Error bounds on the dipole moment μ_y of methacrolein

Methacrolein, C₄H₆O, has the SMILES C=C(C)C=O, whose order numbers its heavy atoms. Its heavy atoms are held planar, with these (x, y, z) in Å and their images under x → −x: C1 (0, −1.06, −1.04), C2 (0, −0.06, −0.16), C3 (0, −0.22, 1.34), C4 (0, 1.33, −0.68), O5 (0, 2.32, 0.01), H on C1 (0, −2.11, −0.74), H on C1 (0, −0.87, −2.11), H on C3 (−0.88, 0.27, 1.78), H on C3 (0, −1.28, 1.63). The other hydrogens lie on the outer bisectors, with C–H = 1.09 Å. π means odd in x. Ĥ is the Coulomb Hamiltonian of 6 π electrons (32 more are frozen) in 6 orbitals: π₁² π₂² π₃² of Hartree–Fock (RHF) in cc-pVDZ, and the 3 virtual π combinations closest to the STO-3G space. Its rounded integrals define a finite-basis problem, not the continuum one. Energies are in mEh, with totals counted from E(RHF) = −229.822 Eh. The Fock levels are π₁ −583 (38% on C3), π₂ −522 (47% on O5), π₃ −382 (45% on C1), π₄ 182 (33% on C1), π₅ 350 (34% on C2) and π₆ 648 (47% each on C3 and H). Percentages are uncertified weights of orbitals on atoms (all H together) and, below, of vectors in excitations i → a of the RHF determinant (only the largest are listed).

ψ is the lowest of 175 ¹A′ states (in Cs), and A is the dipole moment μ_y, Σqy over all charges q, about the centre of nuclear charge (in D). Operators are projected on these states. Enclose ⟨A⟩ in ψ from the means E, a and standard deviations σ, Δ of Ĥ, A in trial states φ: the normalized Møller–Plesset wavefunctions through a given order. A sharp floor under the second level may be used. Bounds are rounded outwards. Widths are taken from the printed bounds; other table entries, intermediate steps and diagnostics use unrounded values.

As an exception, ratios quoted in the text come from the printed numbers. Bounds on sin θ and the margin after ± are rounded up, and the worst-case cos θ down.

The one-electron matrix of A has the rounded eigenvalues −9.01, −4.43, 0.53, 2.43, 3.39, 7.1, and the frozen electrons add −0.60. Filling the unrounded ones from either end with 3 pairs gives A₋ = −26.5 ≤ A ≤ A₊ = 25.3. Shell by shell, RHF gives −0.597 (frozen electrons) + 2×0.673 (π₁) − 2×5.124 (π₂) + 2×3.294 (π₃) ≈ −2.91. The determinant's Δ² = 2×3.40² (π₃ → π₄) + 2×1.41² (π₂ → π₄) + 2×1.15² (π₁ → π₆) + 2×0.923² (π₂ → π₅) + 2×0.737² (π₂ → π₆) + … ≈ 5.72², and its σ² = 238² is 11% π₂² → π₄ π₅, 11% π₃² → π₄² and 9.9% π₁² → π₆². The second ¹A′ level (33% π₃ → π₄), rounded down, is β = 321. A verified Cholesky factorization of Ĥ − β plus a rank-one term proves that only ψ lies below it (this step needs the whole matrix, and is not timed below).

Write ψ = φ cos θ + χ sin θ, with χ ⊥ φ. Any admixture of levels above β adds to the spread of φ's energy, so (Temple, Eckart) tan θ ≤ σ/(β − E), which for order 1 is 100.2/(321 + 49.3): at worst, sin θ = 0.2612 and cos θ = 0.9652. If B ⪰ 0 has mean b in φ, Cauchy–Schwarz gives ⟨B⟩ ≥ ⟨ψ|B|φ⟩²/b ≥ (b cos θ − Δ sin θ)²/b for a positive bracket (Weinhold). Here a = −2.87 and Δ = 5.260. For B = A + 26.5 the bracket is 23.63×0.9652 − 5.260×0.2612 = 21.43, so ⟨A⟩ ≥ −26.5 + 21.43²/23.63 ≈ −7.1. For B = 25.3 − A the bracket is 28.17×0.9652 − 5.260×0.2612 = 25.82, so ⟨A⟩ ≤ 25.3 − 25.82²/28.17 ≈ 1.7. Without Δ, the bound a ± (A₊ − A₋) sin θ = −2.87 ± 13.6 is 3.1 times as wide.

The same steps for each trial state, with the milliseconds taken to find it, give:
φ | dimension | ms | E | σ | a | Δ | sin θ ≤ | lower | upper
RHF | 1 | <0.1 | 0.0 | 238 | −2.91 | 5.72 | 0.596 | −16.3 | 12.2
order 1 | 55 | 0.2 | −49.3 | 100 | −2.87 | 5.26 | 0.262 | −7.1 | 1.7
order 2 | 165 | 0.2 | −58.7 | 49.0 | −2.66 | 5.03 | 0.129 | −4.4 | −0.9
order 3 | 175 | 0.3 | −60.8 | 25.3 | −2.52 | 4.91 | 0.0663 | −3.3 | −1.7
order 4 | 175 | 0.3 | −61.3 | 13.1 | −2.44 | 4.85 | 0.0343 | −2.80 | −2.07
order 6 | 175 | 0.4 | −61.5 | 3.24 | −2.39 | 4.81 | 0.00848 | −2.48 | −2.30
order 8 | 175 | 0.4 | −61.5 | 0.711 | −2.385 | 4.81 | 0.00186 | −2.404 | −2.367

The RHF value, −2.9125, is first excluded by order 4, and order 8 proves that correlation in this space raises ⟨A⟩ by 0.508 to 0.546 D. ⟨A⟩ is negative, as order 2 is the first to prove. The width at order 8 is 7.0% of 0.526, the distance from RHF's −2.913 to the uncertified true −2.387.

Diagonalization (uncertified) gives E₀ = −61.48 and ⟨A⟩ = −2.3869, and locates the slack. For some of the trial states, the table compares the bound on sin θ that an exact E₀ would allow with the true value, and then shows what the error χ is made of and how much it changes ⟨A⟩:
φ | E − E₀ | Eckart's √((E − E₀)/(β − E₀)) | true sin θ | χ | cosine of χ and (A − a)φ | linear term, sin 2θ ⟨χ, Aφ⟩ | ⟨A⟩ − a
order 1 | 12 | 0.18 | 0.13 | 76% doubles | 0.36 | 0.48 | 0.48
order 2 | 2.8 | 0.086 | 0.064 | 60% doubles | 0.43 | 0.28 | 0.27
order 3 | 0.68 | 0.043 | 0.031 | 51% doubles | 0.43 | 0.13 | 0.13
order 4 | 0.16 | 0.021 | 0.014 | 47% doubles | 0.37 | 0.051 | 0.051
order 6 | 0.0086 | 0.0048 | 0.0032 | 49% doubles | 0.098 | 0.0030 | 0.0030

At order 2, the bound on sin θ is 2.0 times the truth: it allows for an error only 382 above E₀, while the root-mean-square excitation is 773.

With order 8's sin θ ≤ 0.00186, other observables are bounded too:
observable | range | RHF | a | Δ | lower | upper
kinetic energy, ½Σp² over the 6 active electrons (in Eh) | [6.26, 14.95] | 7.4048 | 7.4686 | 1.11 | 7.4644 | 7.4728
spatial extent, Σr² over the 6 active electrons, about the centre of nuclear charge (in a₀²) | [43.6, 94.1] | 72.473 | 72.035 | 8.35 | 72.003 | 72.066

Varying C1–C2 (moving its two sides rigidly), with new orbitals, order 8 gives:
C1–C2 | β − E | σ | sin θ ≤ | range | a | Δ | lower | upper
1.20 Å | 423 | 0.565 | 0.00134 | [−26, 24.8] | −2.324 | 4.67 | −2.337 | −2.311
1.33 Å | 382 | 0.711 | 0.00186 | [−26.5, 25.3] | −2.385 | 4.81 | −2.404 | −2.367
1.50 Å | 334 | 0.921 | 0.00276 | [−27, 25.9] | −2.426 | 4.94 | −2.454 | −2.398
1.60 Å | 310 | 1.06 | 0.00341 | [−27.3, 26.3] | −2.428 | 4.99 | −2.463 | −2.393